Enclosing the natural occupation numbers of GaP

GaP has a bond of 2.10 Å, with z pointing from Ga to P. Ĥ is the Coulomb Hamiltonian of 8 electrons (38 more are frozen) in 9 orbitals: 10σ² 11σ² 5π⁴ of Hartree–Fock (RHF) in cc-pVTZ, and the span of their 5 most occupied MP2 natural virtuals. Its rounded integrals define a finite-basis problem, not the continuum one. Energies are in mEh, with totals counted from E(RHF) = −2263.924 Eh. The Fock levels are 10σ −740 (72% on P), 11σ −425 (66% on Ga), 5π −296 (75% on P), 12σ −11 (55% on P), 6π 143 (69% on Ga) and 2δ 487. Percentages are uncertified weights of orbitals on atoms and, below, of vectors in excitations i → a of the RHF determinant (only the largest are listed).

ψ is the lowest of 1380 ¹A₁ states (in C₂v), and n₁ ≥ … ≥ n₉ are the eigenvalues of its spin-summed one-electron density matrix. Given sharp floors L under its energy and β under the next level, bound them from the energies E and occupations of trial states φ: configuration interaction truncated by excitation rank. Bounds are rounded outwards. Widths are taken from the printed bounds; other table entries, intermediate steps and diagnostics use unrounded values.

As an exception, sums of occupations come from their rounded bounds. The margin (±) from Weyl's inequality is rounded up.

The second ¹A₁ level (93% 5π² → 12σ²), rounded down, is β = 3. A verified Cholesky factorization of Ĥ − β plus a rank-one term proves that only ψ lies below it (this step needs the whole matrix, and is not timed below). A converged Temple bound gives L ≈ −115.4104. By Eckart, the angle between φ and ψ has sin²θ ≤ (E − L)/(β − L). Half of any orbital's occupation is a probability, sin²α, and no measurement separates two states by more than their angle, so α moves by at most θ. By min–max this holds for each n_k.

CISDTQ lies 0.60047 above L, so θ ≤ arcsin √(0.60047/118.410) ≈ 0.07128. Its n₅ = 0.1047 has α = 0.2308, so ψ's lies between 2 sin²(0.2308 − θ) and 2 sin²(0.2308 + θ), in [0.050, 0.178]. Its n₄ = 1.8873 has α = 1.3311, so ψ's lies between 2 sin²(1.3311 − θ) and 2 sin²(1.3311 + θ), in [1.812, 1.944]. Weyl's inequality with the trace distance gives only n₅ = 0.1047 ± 0.143, which does not even prove it positive. The last column divides by the uncertified true n₅ = 0.107.
φ | dimension | ms to find φ | E − L | θ ≤ | true θ (uncertified) | n₄ of φ | of ψ | n₅ of φ | of ψ | width/n₅
RHF | 1 | <0.1 | 115 | 1.42 | 0.39 | 2 | [0.050, 2] | 0 | [0, 1.950] | 18
CISD | 68 | 0.8 | 12.1 | 0.325 | 0.11 | 1.9187 | [1.492, 2] | 0.0724 | [0, 0.488] | 4.6
CISDT | 280 | 8 | 9.44 | 0.287 | 0.097 | 1.9118 | [1.543, 2] | 0.0773 | [0, 0.434] | 4.1
CISDTQ | 723 | 71 | 0.600 | 0.0713 | 0.019 | 1.8873 | [1.812, 1.944] | 0.1047 | [0.050, 0.178] | 1.2
CISDTQ5 | 1125 | 330 | 0.215 | 0.0426 | 0.012 | 1.8859 | [1.843, 1.923] | 0.1059 | [0.071, 0.148] | 0.72
CISDTQ56 | 1334 | 580 | 0.00119 | 0.00317 | 0.00060 | 1.8848 | [1.8818, 1.8878] | 0.1073 | [0.1044, 0.1102] | 0.054

With CISDTQ56's θ ≤ 0.00317:
occupation | φ's natural orbital | in φ | α | in ψ
n₁ | 98% 10σ | 1.9918 | 1.5066 | [1.9909, 1.9926]
n₂, n₃ | 100% 5π | 1.9173 | 1.3660 | [1.9147, 1.9199]
n₄ | 98% 11σ | 1.8848 | 1.3285 | [1.8818, 1.8878]
n₅ | 100% 12σ | 0.1073 | 0.2337 | [0.1044, 0.1102]
n₆, n₇ | 100% 6π | 0.0720 | 0.1909 | [0.0696, 0.0744]
n₈, n₉ | 100% 2δ | 0.0188 | 0.0970 | [0.0175, 0.0201]

The weak occupations, from n₅ on, add up to [0.278, 0.300], while 8 less the others gives [0.279, 0.298]. Between 0.02 and 1.98, a common rule for choosing active orbitals, lie n₂ to n₇, and n₈ and n₉ remain undecided. Lowering L by 0.1 would widen n₅ to [0.082, 0.136], by 1 to [0.040, 0.205] and by 10 to [0, 0.488].

Varying Ga–P, with new orbitals, CISDTQ56 gives:
Ga–P | E − L | β − L | θ ≤ | n₄ of φ | of ψ | n₅ of φ | of ψ
1.80 Å | 0.000795 | 207 | 0.00197 | 1.8763 (11σ) | [1.8743, 1.8782] | 0.1066 (12σ) | [0.1048, 0.1084]
2.10 Å | 0.00119 | 118 | 0.00317 | 1.8848 (11σ) | [1.8818, 1.8878] | 0.1073 (12σ) | [0.1044, 0.1102]
2.50 Å | 0.00144 | 58 | 0.00498 | 1.8956 (5π) | [1.8911, 1.9000] | 0.1105 (12σ) | [0.1059, 0.1151]
2.80 Å | 0.00127 | 42 | 0.00553 | 1.8728 (5π) | [1.867, 1.879] | 0.1385 (12σ) | [0.132, 0.145]